Raising a lower bound a few operators at a time: one C–N π bond and one C–N σ bond of the formamidinium ion with its N1–C–N3–H7 dihedral at 100°

The formamidinium ion (CH₅N₂⁺, SMILES NC=[NH2+], with its heavy atoms numbered from the left), turned about its C–N3 bond so that the dihedral N1–C–N3–H7 is 100° (from 180°). Bond lengths in Å: N1–C, C–N3 1.30. We keep 4 electrons in 4 localized RHF/cc-pVDZ orbitals, and freeze the other 20. Filled in the mean field: 1 = σ(C–N3), 2 = π(N1–C). Empty: 3 = π*(N1–C), 4 = σ*(C–N3).

Let a_p and b_p remove an up and a down electron from orbital p, and E_pq = a_p†a_q + b_p†b_q. Then H = Σ h_pq E_pq + ½ Σ (pq|rs) (E_pq E_rs − δ_qr E_ps) is defined by these rounded integrals, with h_pq = h_qp and (pq|rs) = (qp|rs) = (rs|pq). Any others are set to zero. That can drop small repulsion integrals, apart from their mean field, which we add to h. With that and the rounding, this H is only a model of the active space. Energies are in millihartree.
h11 = −2743, h22 = −1956, h33 = −1763, h44 = −1399, h12 = −1, h14 = −59, h23 = 93, h34 = 3
(11|11) = 826, (11|22) = 332, (11|33) = 476, (11|44) = 732, (22|22) = 552, (22|33) = 464, (22|44) = 345, (33|33) = 541, (33|44) = 487, (44|44) = 711
(12|12) = 6, (13|13) = 24, (14|14) = 165, (23|23) = 121, (24|24) = 7, (34|34) = 33
(11|14) = −42, (11|23) = −95, (22|14) = 54, (22|23) = 86, (33|14) = 81, (33|23) = −41, (44|14) = −31, (44|23) = −94
(12|13) = −12, (12|24) = 6, (12|34) = −13, (13|24) = −12, (13|34) = 25, (14|23) = −25, (24|34) = −14

E₀ is the lowest energy of this finite-basis H for N↑ = 2 up and N↓ = 2 down electrons. Write u_p = a_p†a_p and d_p = b_p†b_p for the occupations. ⟨H⟩ is linear in the moments, the expectation values of normal-ordered products, which make up the reduced density matrices (RDMs). As H is real, we can take the state to be real, so that a product and its adjoint have the same moment. We also average every state over exchanging up and down, so that ⟨d1⟩ = ⟨u1⟩ and so on. Minimizing ⟨H⟩ over all values of the moments that meet a chosen set of necessary conditions is a semidefinite program, and gives a lower bound (the variational 2-RDM method, or bootstrap).

The N-representability conditions that we impose are:
- Sum rules: ⟨(N↑ − 2)X⟩ = ⟨(N↓ − 2)X⟩ = 0, where X is 1, a_p†a_q or b_p†b_q.
- Box bounds: a product of occupations has a moment between 0 and 1, and any other moment is within ±0.5.
- ⟨A†A⟩ ≥ 0 for each single operator A that is a product of one or two creators or annihilators.
- The square O†O has ⟨O†O⟩ ≥ 0 for every real combination O of the operators in a chosen basis, so that their moment matrix ⟨A†B⟩ is positive semidefinite. It has a block for each way of changing N↑ and N↓, up to exchanging them: a†a (with b†b and 1), a†b, aa, ba, a†a†, a†b†, a and a†. Complete blocks give the P (pair), Q (hole pair) and G (particle–hole) conditions.

This H is small enough to diagonalize, so we do that first. To make a trial state, we take the main kets of the exact lowest state, and optimize and round their amplitudes. This trial state, which we don't normalize, gives an upper bound. In its kets, pq creates the singlet pair a_p†b_q† + a_q†b_p†, and pp creates a_p†b_p†.
ψ = 500|11 22⟩ − 70|11 33⟩ − 31|22 44⟩ − 18|11 23⟩ − 6|12 34⟩ − 5|22 33⟩ + 4|33 44⟩
Its energy is U ≈ −6732.424, and its correlation energy, counted from its first ket, is 28. The orbitals hold 1.99, 1.96, 0.04 and 0.01 electrons. By the gap we mean U minus the lower bound, and by a gain or loss a rise or fall of the lower bound. We also solve with complete blocks beforehand, and use that bound and E₀ to judge our progress and decide when to stop.

We start with the operators that act only within orbitals {1, 4} or {2, 3}:
Complete blocks: a, a†
Block a†a: 1, u1, a1†a4, u2, a2†a3, a3†a2, u3, a4†a1, u4, d1, b1†b4, d2, b2†b3, b3†b2, d3, b4†b1, d4
Block a†b: a1†b1, a1†b4, a2†b2, a2†b3, a3†b2, a3†b3, a4†b1, a4†b4
Block aa: a4a1, a3a2
Block ba: b1a1, b4a1, b2a2, b3a2, b2a3, b3a3, b1a4, b4a4
Block a†a†: a1†a4†, a2†a3†
Block a†b†: a1†b1†, a1†b4†, a2†b2†, a2†b3†, a3†b2†, a3†b3†, a4†b1†, a4†b4†
The bound is then −6734.520.

At each step we look for single operators or small groups that would rule out the current minimizer, and shortlist them, mainly by cheap estimates that use ψ. We try each candidate by solving again, and keep the one that raises the bound most per operator. Those that we show or work through are picked afterwards: the winner, and a sample that favours large gains and violations. Choices are made before rounding, and ties or very near ties are broken arbitrarily. Gains, losses and computed bounds follow from the rounded gaps, so a very small gain or loss shows as zero. Moments, matrix entries, weights and other diagnostics are each rounded from unrounded values, so they can disagree in the last digits, or show as zero when small. Numbers are computed in floating point unless they are called proved. Proved bounds are rounded outwards, and the windows between them come from the printed numbers, as do percentages. By the minimizer we mean the optimal moments, taken near their analytic centre if they aren't unique.

The dual solution is a certificate: it writes ⟨H⟩ as the bound plus nonnegative terms, such as weighted squares. A term's slack is its value in ψ, so the slacks add up to the gap and show where the bound, or ψ, falls short. In a tight certificate, an operator's square can therefore have a large weight only if the operator nearly annihilates ψ. A certificate's split into squares isn't unique, so squares that we quote in different places can come from different splits. If a square averages to −v at the minimizer, forcing it up to zero should raise the bound by about kv²/2, where k is its stiffness. A new operator often gains more than that, since it allows other squares too. One extra solve gives the stiffness of every square: 1/k = gᵀ(∇²Φ)⁻¹g, where g is the gradient of that average with respect to the independent moments, and Φ = −μ Σ log det is the interior-point solver's barrier, summed over the blocks and scalar inequalities, at the central path's point with μ = gap/200.

Step 1. The gap is 2.096. We try 48 candidates, and show 10.
Terms with most slack, taking at most one from each block: the square of a1†a4 + b1†b4 + 0.19 u3 − 0.38 + … with weight 528 has 0.37; the square of a1†b1† − 0.11 a2†b3† − 0.11 a3†b2† + 0.06 a4†b4† + … with weight 555 has 0.23.
(a) The minimizer has ⟨a2†a4⟩ = 0.015 (0.000 in ψ; coefficient 0 in ⟨H⟩). For A = b1†b2 and B = b1†b4,
⟨A†A⟩ = ⟨u2⟩ − ⟨u1u2⟩ = 0
⟨A†B⟩ = ⟨a2†a4⟩ − ⟨u1a2†a4⟩ = 0.0074, ⟨B†B⟩ = ⟨u4⟩ − ⟨u1u4⟩ = 0.005
So O = A − 0.7B has ⟨O†O⟩ = −0.0079, against 0.0061 in ψ.
Adding b1†b2 would give the enlarged matrix the lowest eigenvalue −0.011, whose eigenvector's square has stiffness 0.20, which suggests a gain of less than 0.001. It gains 0.037.
(b) The minimizer has ⟨a3†a4⟩ = −0.010 (0.000 in ψ; coefficient 12 in ⟨H⟩, counting every term with this moment), ⟨u4a1†a3⟩ = 0.0054 (0.000 in ψ; coefficient 0 in ⟨H⟩), ⟨u3u4⟩ = 0.0049 (0.000 in ψ), ⟨u3⟩ = 0.021, ⟨u4⟩ = 0.0049, ⟨u1u4⟩ = 0 and ⟨u3a1†a4⟩ = 0.000. For O = a3†a4 + 0.5 a1†a4 + 0.4 u3,
⟨O†O⟩ = [⟨u4⟩ − ⟨u3u4⟩] + 0.25[⟨u4⟩ − ⟨u1u4⟩] + 0.16⟨u3⟩ − ⟨u4a1†a3⟩ + 0.8⟨a3†a4⟩ + 0.4⟨u3a1†a4⟩ = 0.0000 + 0.0012 + 0.0034 − 0.0054 − 0.0080 + 0.0000 = −0.0088, against 0.0083 in ψ.
Adding a3†a4 would give eigenvalue −0.010 and stiffness 0.21, so we expect less than 0.001. It gains 0.086.
Gains from other candidates: a1†a2 → 0.037; b1†b3 → 0.000; b3†b4 → 0.086; b4†b3 → 0.029; a2†b1 → 0.000; b4a2 → 0.000; b3a4 → 0.000; a1†a2†, a1†a3† and a2†a4† → 0.199.
We keep a3†a4, which moves an electron from σ*(C–N3) to π*(N1–C). Since a3†a4 takes an electron from the nearly empty σ*(C–N3), it nearly annihilates ψ, and its square averages to only 0.0040 there. The new certificate has a3†a4 in the square of a3†a4 + 0.51 u3 + 0.18 u1 − 0.36 + …, with weight 18, and its cross terms with a3†a4 supply 5.3 of the coefficient 12 of ⟨a3†a4⟩ in ⟨H⟩.

Step 2. The gap is 2.010. We try 49 candidates, and show 8.
(a) The minimizer has ⟨a3†b3†b4a4⟩ = 0.0059 (0.001 in ψ; coefficient 66 in ⟨H⟩), ⟨u3u4⟩ = 0.0027 (0.0001 in ψ), ⟨d3a3†a4⟩ = −0.0060 (0.000 in ψ; coefficient 0 in ⟨H⟩), ⟨u3⟩ = 0.021, ⟨u4⟩ = 0.0048, ⟨a3†a4⟩ = −0.0065 and ⟨d4a3†a4⟩ = 0. For O = a3†a4 − 0.5 d4 − 0.4 b4†b3 + 0.3 d3,
⟨O†O⟩ = [⟨u4⟩ − ⟨u3u4⟩] + 0.25⟨u4⟩ + 0.16[⟨u3⟩ − ⟨u3u4⟩] + 0.09⟨u3⟩ − ⟨d4a3†a4⟩ − 0.8⟨a3†b3†b4a4⟩ + 0.6⟨d3a3†a4⟩ + 0.4⟨a3†a4⟩ − 0.3⟨u3u4⟩ = 0.0081 (diagonal) − 0.0117 (cross terms) = −0.0036, against 0.010 in ψ.
Adding b4†b3 would give eigenvalue −0.0060 and stiffness 33, so we expect 0.001. It gains 0.073.
(b) The minimizer has ⟨u4a1†a2⟩ = 0.0051 (0.000 in ψ; coefficient 0 in ⟨H⟩), ⟨u1u4⟩ = 0 and ⟨u2u4⟩ = 0.0021. For O = b2†b4 + 0.8 b1†b4,
⟨O†O⟩ = [⟨u4⟩ − ⟨u2u4⟩] + 0.64[⟨u4⟩ − ⟨u1u4⟩] − 1.6⟨u4a1†a2⟩ = 0.0027 + 0.0031 − 0.0082 = −0.0024, against 0.0027 in ψ.
Adding b2†b4 would give eigenvalue −0.012 and stiffness 0.37, so we expect less than 0.001. It gains 0.002. The new minimizer satisfies this square mainly by moving ⟨u4a1†a2⟩ from 0.0051 to −0.0018.
(c) The minimizer has ⟨u1a2†a4⟩ = 0.011 (0.000 in ψ; coefficient 0 in ⟨H⟩). For A = a1†a4† and B = a1†a2†,
⟨A†A⟩ = 1 − ⟨u1⟩ − ⟨u4⟩ + ⟨u1u4⟩ = 0
⟨A†B⟩ = −⟨a2†a4⟩ + ⟨u1a2†a4⟩ = 0.0074, ⟨B†B⟩ = 1 − ⟨u1⟩ − ⟨u2⟩ + ⟨u1u2⟩ = 0.003
So O = A − 0.8B has ⟨O†O⟩ = −0.010, against 0.0003 in ψ.
Adding a1†a2† would give eigenvalue −0.0061 and stiffness 7.8, so we expect less than 0.001. It gains 0.000. The new minimizer satisfies this square mainly by moving ⟨a2†a4⟩ from 0.0033 to 0.0103.
Gains from other candidates: a2†a4 → 0.001; b2†b1 → 0.059; b3†b4 → 0.018; a4a3 → 0.000; a1†a3† → 0.000.
We keep b4†b3, which moves an electron from π*(N1–C) to σ*(C–N3). Since b4†b3 takes an electron from the nearly empty π*(N1–C), it nearly annihilates ψ, and its square averages to only 0.021 there. The new certificate has b4†b3 in the square of a3†a4 + 0.98 d3 − 0.32 b4†b3 − 1.4 + …, with weight 18.

Step 3. The gap is 1.937. We try 42 candidates, and show 9.
The minimizer has ⟨a1†a2⟩ = 0.010 (0.000 in ψ; coefficient −4 in ⟨H⟩). For A = a2†a3† and B = a1†a3†,
⟨A†A⟩ = 1 − ⟨u2⟩ − ⟨u3⟩ + ⟨u2u3⟩ = 0
⟨A†B⟩ = −⟨a1†a2⟩ + ⟨u3a1†a2⟩ = −0.0050, ⟨B†B⟩ = 1 − ⟨u1⟩ − ⟨u3⟩ + ⟨u1u3⟩ = 0.002
So O = A + 0.8B has ⟨O†O⟩ = −0.0067, against 0.0026 in ψ.
Adding a1†a3† would give eigenvalue −0.0041 and stiffness 0.16, so we expect less than 0.001. It gains 0.000. The new minimizer satisfies this square mainly by moving ⟨u3a1†a2⟩ from 0.0050 to 0.0099.
Other candidates:
add | lowest eigenvector of the enlarged matrix | eigenvalue −v | eigenvector's square in ψ | k | kv²/2 | gain
a1†a2 | 0.7 a1†a2 + 0.4 u2 − 0.3 u1 − 0.2 d4 + … | −0.0074 | 0.0034 | 0.26 | <0.001 | 0.063
a2†a1 | 0.6 a3†a4 − 0.5 u1 − 0.4 a2†a1 + 0.4 u2 + … | −0.0042 | 0.0054 | 2.1 | <0.001 | 0.061
b1†b2 | 0.7 b1†b2 + 0.4 d2 − 0.3 d1 − 0.2 d4 + … | −0.0074 | 0.0034 | 0.26 | <0.001 | 0.062
b2†b4 | 0.8 b1†b4 + 0.6 b2†b4 − 0.07 u4 + 0.07 d3 + … | −0.0038 | 0.00027 | 0.17 | <0.001 | 0.000
a1†b2 | 0.7 a1†b2 − 0.5 a1†b1 + 0.5 a2†b2 − 0.06 a1†b4 + … | −0.0062 | 0.0020 | 0.079 | <0.001 | 0.000
a3a1 | a3a2 − 0.2 a3a1 + … | −0.0013 | 0.0015 | 0.69 | <0.001 | 0.000
b4a3 | 0.8 b4a1 − 0.4 b4a3 + 0.4 b2a3 + 0.1 b3a2 + … | −0.00076 | 0.00021 | 0.19 | <0.001 | 0.000
a2†b1† | 0.6 a2†b1† + 0.5 a1†b1† + 0.5 a2†b2† + 0.2 a2†b3† + … | −0.0058 | 0.00045 | 0.15 | <0.001 | 0.000
We keep a1†a2, which moves an electron from π(N1–C) to σ(C–N3). The new certificate has a1†a2 in the square of a1†a2 + 0.81 a3†a4 − 0.52 b4†b3 − 0.05 u1 − 0.14 + …, with weight 11, and its cross terms with a1†a2 supply all of the coefficient −4 of ⟨a1†a2⟩ in ⟨H⟩.

Step 4. The gap is 1.874. We try 48 candidates, and show 10.
(a) The minimizer has ⟨a1†b3†b4a2⟩ = 0.0057 (0.0024 in ψ; coefficient −52 in ⟨H⟩) and ⟨a3†b3†b4a4⟩ = 0.006 (0.001 in ψ; coefficient 66 in ⟨H⟩). For A = a1†a2, B = a3†a4, C = b2†b1 and D = b4†b3,
⟨A†A⟩ = ⟨u2⟩ − ⟨u1u2⟩ = 0.0036
⟨A†B⟩ = ⟨a1†a4†a3a2⟩ = 0, ⟨B†B⟩ = ⟨u4⟩ − ⟨u3u4⟩ = 0.0036
⟨A†C⟩ = ⟨a1†b1†b2a2⟩ = 0.0057, ⟨B†C⟩ = ⟨a1†b3†b4a2⟩ = 0.0057, ⟨C†C⟩ = ⟨u1⟩ − ⟨u1u2⟩ = 0.020
⟨A†D⟩ = ⟨a1†b3†b4a2⟩ = 0.0057, ⟨B†D⟩ = ⟨a3†b3†b4a4⟩ = 0.0057, ⟨C†D⟩ = ⟨a1†a4†a3a2⟩ = 0, ⟨D†D⟩ = ⟨u3⟩ − ⟨u3u4⟩ = 0.020
So O = A + B − 0.5C − 0.5D has ⟨O†O⟩ = −0.0056, against 0.012 in ψ.
Adding b2†b1 would give eigenvalue −0.0033 and stiffness 6400, so we expect 0.035. It gains 0.102.
(b) The minimizer has ⟨a1†a3⟩ = 0.006 (0.000 in ψ; coefficient 0 in ⟨H⟩). For A = a2†b1†, B = a2†b3† and C = a2†b2†,
⟨A†A⟩ = 1 − ⟨u1⟩ − ⟨u2⟩ + ⟨u1d2⟩ = 0.0011
⟨A†B⟩ = −⟨a1†a3⟩ + ⟨d2a1†a3⟩ = −0.0030, ⟨B†B⟩ = 1 − ⟨u2⟩ − ⟨u3⟩ + ⟨u2d3⟩ = 0.0015
⟨A†C⟩ = −⟨a1†a2⟩ + ⟨d2a1†a2⟩ = −0.004, ⟨B†C⟩ = −⟨a2†a3⟩ + ⟨d2a2†a3⟩ = −0.005, ⟨C†C⟩ = 1 − 2⟨u2⟩ + ⟨u2d2⟩ = 0.020
So O = A + B + 0.4C has ⟨O†O⟩ = −0.0074, against 0.00088 in ψ.
Adding a2†b1† would give eigenvalue −0.0045 and stiffness 0.22, so we expect less than 0.001. It gains 0.001. The new minimizer satisfies this square mainly by moving ⟨a1†a3⟩ from 0.0059 to −0.0019.
Gains from other candidates: a1†a3 → 0.003; a2†a1, a4†a3 and b1†b2 → 0.296; a2†a1 and b1†b2 → 0.145; a4†a3, b1†b2 and b2†b1 → 0.296; b1†b3 → 0.000; a2†b1 → 0.008; a3a1 → 0.008; a2†a4† → 0.008.
We keep b2†b1, which moves an electron from σ(C–N3) to π(N1–C). The new certificate has b2†b1 in the square of a1†a2 + 0.97 a3†a4 − 0.47 b2†b1 − 0.45 b4†b3 + …, with weight 34, and its cross terms with b2†b1 supply −31 of the coefficient −52 of ⟨a1†b3†b4a2⟩ in ⟨H⟩.

Step 5. The gap is 1.772. We try 49 candidates, and show 10.
(a) The minimizer has ⟨d4a1†a3⟩ = 0.0015 (0.0000 in ψ; coefficient 0 in ⟨H⟩), ⟨u1d4⟩ = 0 and ⟨u3d4⟩ = 0. For O = b1a4 − b3a4,
⟨O†O⟩ = ⟨u1d4⟩ + ⟨u3d4⟩ − 2⟨d4a1†a3⟩ = 0.0000 + 0.0000 − 0.0030 = −0.0030, against 0.00048 in ψ.
Adding b3a4 would give eigenvalue −0.0027 and stiffness 0.10, so we expect less than 0.001. It gains 0.001.
(b) The minimizer has ⟨u1u3⟩ = 0.0214 (0.0205 in ψ), ⟨u4d4⟩ = 0.0047 (0.0038 in ψ), ⟨u3⟩ = 0.0214, ⟨u4⟩ = 0.0047 and ⟨u4a1†a3⟩ = 0. For O = a1†a3 − 0.7 d4 + 0.6 u4,
⟨O†O⟩ = [⟨u3⟩ − ⟨u1u3⟩] + 0.85⟨u4⟩ − 1.4⟨d4a1†a3⟩ + 1.2⟨u4a1†a3⟩ − 0.84⟨u4d4⟩ = 0.0000 + 0.0040 − 0.0021 + 0.0000 − 0.0039 = −0.0020, against 0.00058 in ψ.
Adding a1†a3 would give eigenvalue −0.0024 and stiffness 0.13, so we expect less than 0.001. It gains 0.053.
(c) The minimizer has ⟨d4a2†a4⟩ = 0.0022 (0.0000 in ψ; coefficient 0 in ⟨H⟩) and ⟨u2u4⟩ = 0.0047. For O = b2†b4 − 0.8 u4 + 0.6 d4,
⟨O†O⟩ = [⟨u4⟩ − ⟨u2u4⟩] + ⟨u4⟩ − 1.6⟨d4a2†a4⟩ − 0.96⟨u4d4⟩ = 0.0000 + 0.0047 − 0.0035 − 0.0045 = −0.0033, against 0.00064 in ψ.
Adding b2†b4 would give eigenvalue −0.0032 and stiffness 0.12, so we expect less than 0.001. It gains 0.000.
Gains from other candidates: a2†a1 → 0.046; a2†a4 → 0.042; a4†a3 → 0.053; b1†b2 → 0.045; b3†b4 → 0.053; a2†b1 → 0.000; a1†b2† → 0.000.
We keep a1†a3, which moves an electron from π*(N1–C) to σ(C–N3).

Step 6. The gap is 1.719. We try 43 candidates, and show 9.
(a) The minimizer has ⟨d3a2†a4⟩ = 0.0017 (0.0000 in ψ; coefficient 0 in ⟨H⟩), ⟨u2d3⟩ = 0.0014 and ⟨u3d4⟩ = 0.0004. For O = b4a3 − 0.7 b2a3,
⟨O†O⟩ = ⟨u3d4⟩ + 0.49⟨u2d3⟩ − 1.4⟨d3a2†a4⟩ = 0.00040 + 0.00069 − 0.00238 = −0.00129, against 0.0011 in ψ.
Adding b4a3 would give eigenvalue −0.0015 and stiffness 0.094, so we expect less than 0.001. It gains 0.001.
(b) The minimizer has ⟨a2†a4⟩ = 0.0034 (0.0000 in ψ; coefficient 0 in ⟨H⟩). For A = a4†b1† and B = a2†b1†,
⟨A†A⟩ = 1 − ⟨u1⟩ − ⟨u4⟩ + ⟨u1d4⟩ = 0.0000
⟨A†B⟩ = −⟨a2†a4⟩ + ⟨d1a2†a4⟩ = −0.0017, ⟨B†B⟩ = 1 − ⟨u1⟩ − ⟨u2⟩ + ⟨u1d2⟩ = 0.0004
So O = A + 0.9B has ⟨O†O⟩ = −0.0027, against 0.00052 in ψ.
Adding a2†b1† would give eigenvalue −0.0015 and stiffness 0.093, so we expect less than 0.001. It gains 0.000.
(c) The minimizer has ⟨a1†b3†b4a2⟩ = 0.0052 (0.0024 in ψ; coefficient −52 in ⟨H⟩) and ⟨a1†a3†a4a2⟩ = 0.0051 (0.0024 in ψ; coefficient 48 in ⟨H⟩). For A = a3†a4, B = b3†b4, C = a2†a1 and D = b2†b1,
⟨A†A⟩ = ⟨u4⟩ − ⟨u3u4⟩ = 0.0043
⟨A†B⟩ = ⟨a3†b4†b3a4⟩ = −0.00001, ⟨B†B⟩ = ⟨u4⟩ − ⟨u3u4⟩ = 0.0043
⟨A†C⟩ = ⟨a1†a3†a4a2⟩ = 0.0051, ⟨B†C⟩ = ⟨a1†b3†b4a2⟩ = 0.0052, ⟨C†C⟩ = ⟨u1⟩ − ⟨u1u2⟩ = 0.0210
⟨A†D⟩ = ⟨a1†b3†b4a2⟩ = 0.0052, ⟨B†D⟩ = ⟨a1†a3†a4a2⟩ = 0.0051, ⟨C†D⟩ = ⟨a1†b2†b1a2⟩ = 0, ⟨D†D⟩ = ⟨u1⟩ − ⟨u1u2⟩ = 0.0210
So O = A + B − 0.5C − 0.5D has ⟨O†O⟩ = −0.0015, against 0.010 in ψ.
Adding a2†a1 and b3†b4 would give eigenvalue −0.0018 and stiffness 170000, so we expect 0.28. They gain 0.218, and separately they gain 0.046 and 0.067.
Gains from other candidates: a2†a1, b1†b2 and b3†b4 → 0.290; a2†a4 → 0.009; a4†a3 → 0.032; b2†b4 → 0.000; a1†b2 → 0.000; a2†b4 → 0.000.
We keep a2†a1 and b3†b4.

With 7 operators added, the bound is −6733.925 and the gap is 1.501. We stop here, because little is left to gain in this way.

To judge what completing one block would gain, we can add up kv²/2 over the negative eigenvectors that it would have at the last minimizer:
block | lowest eigenvalue | Σ kv²/2 | gain
a†a | −0.0020 | <0.001 | 0.186
a†b | −0.0015 | <0.001 | 0.096
aa | −0.0000032 | <0.001 | 0.001
ba | −0.0018 | <0.001 | 0.158
a†a† | −0.0000032 | <0.001 | 0.001
a†b† | −0.0018 | <0.001 | 0.158
Completing every block, which gives all of P, Q and G, would leave a gap of 1.222. Adding the T1 and T2 conditions as well, ⟨O†O + OO†⟩ ≥ 0 for every cubic O, would leave 0.118.

To see which of the first 5 choices still matter, we take each out of the final basis in turn:
operators | gain when added | loss if removed now
a3†a4 | 0.086 | 0.307
b4†b3 | 0.073 | 0.139
a1†a2 | 0.063 | 0.082
b2†b1 | 0.102 | 0.325
a1†a3 | 0.053 | 0.075

The sum-of-squares certificate for the conditions that we chose, rounded to rational numbers and verified in exact arithmetic, proves E₀ ≥ −6733.925. These are some of its main squares:
weight | operator | slack
791 | d3 + 0.62 d2 + 0.54 u2 − 1.11 + … | 0.22
665 | a1†a4 + 0.36 b1†b4 − 0.18 a2†a3 + 0.2 + … | 0.12
554 | a1†b1† + 0.06 a4†b4† − 0.06 a2†b3† − 0.06 a3†b2† + … | 0.11
527 | a1†b4 − 0.14 a1†b1 − 0.07 a4†b1 − 0.06 a3†b3 + … | 0.07
525 | b1†b4 − 0.16 b2†b3 + 0.13 u3 − 0.12 + … | 0.07
377 | a2†b3 − 0.13 a3†b2 − 0.1 a2†b2 + 0.09 a4†b4 + … | 0.04
To see why d2 and the constant go together, note that d2|11 22⟩ = |11 22⟩. So this ket of ψ is annihilated by d2 − 1. Its square averages to 0.021 in ψ, against 1.0 for d2 alone.
Note that a1†b1†|22 44⟩ = a4†b4†|11 22⟩. These kets have amplitudes −31 and 500 in ψ, so they cancel in a1†b1† + 0.062 a4†b4†. Its square averages to 0.00011 in ψ, against 0.0039 for a1†b1† alone.
Note that a1†b4|22 44⟩ = −a4†b1|11 22⟩. These kets have amplitudes −31 and 500 in ψ, so they cancel in a1†b4 − 0.062 a4†b1. Its square averages to 0.00015 in ψ, against 0.0039 for a1†b4 alone.

With the trial state, we have proved −6733.925 ≤ E₀ ≤ −6732.423, a window of 1.502, or 5.4% of ψ's correlation energy. Our earlier diagonalization gave E₀ ≈ −6732.542, so the lower bound is off by 1.383 and the upper by 0.119.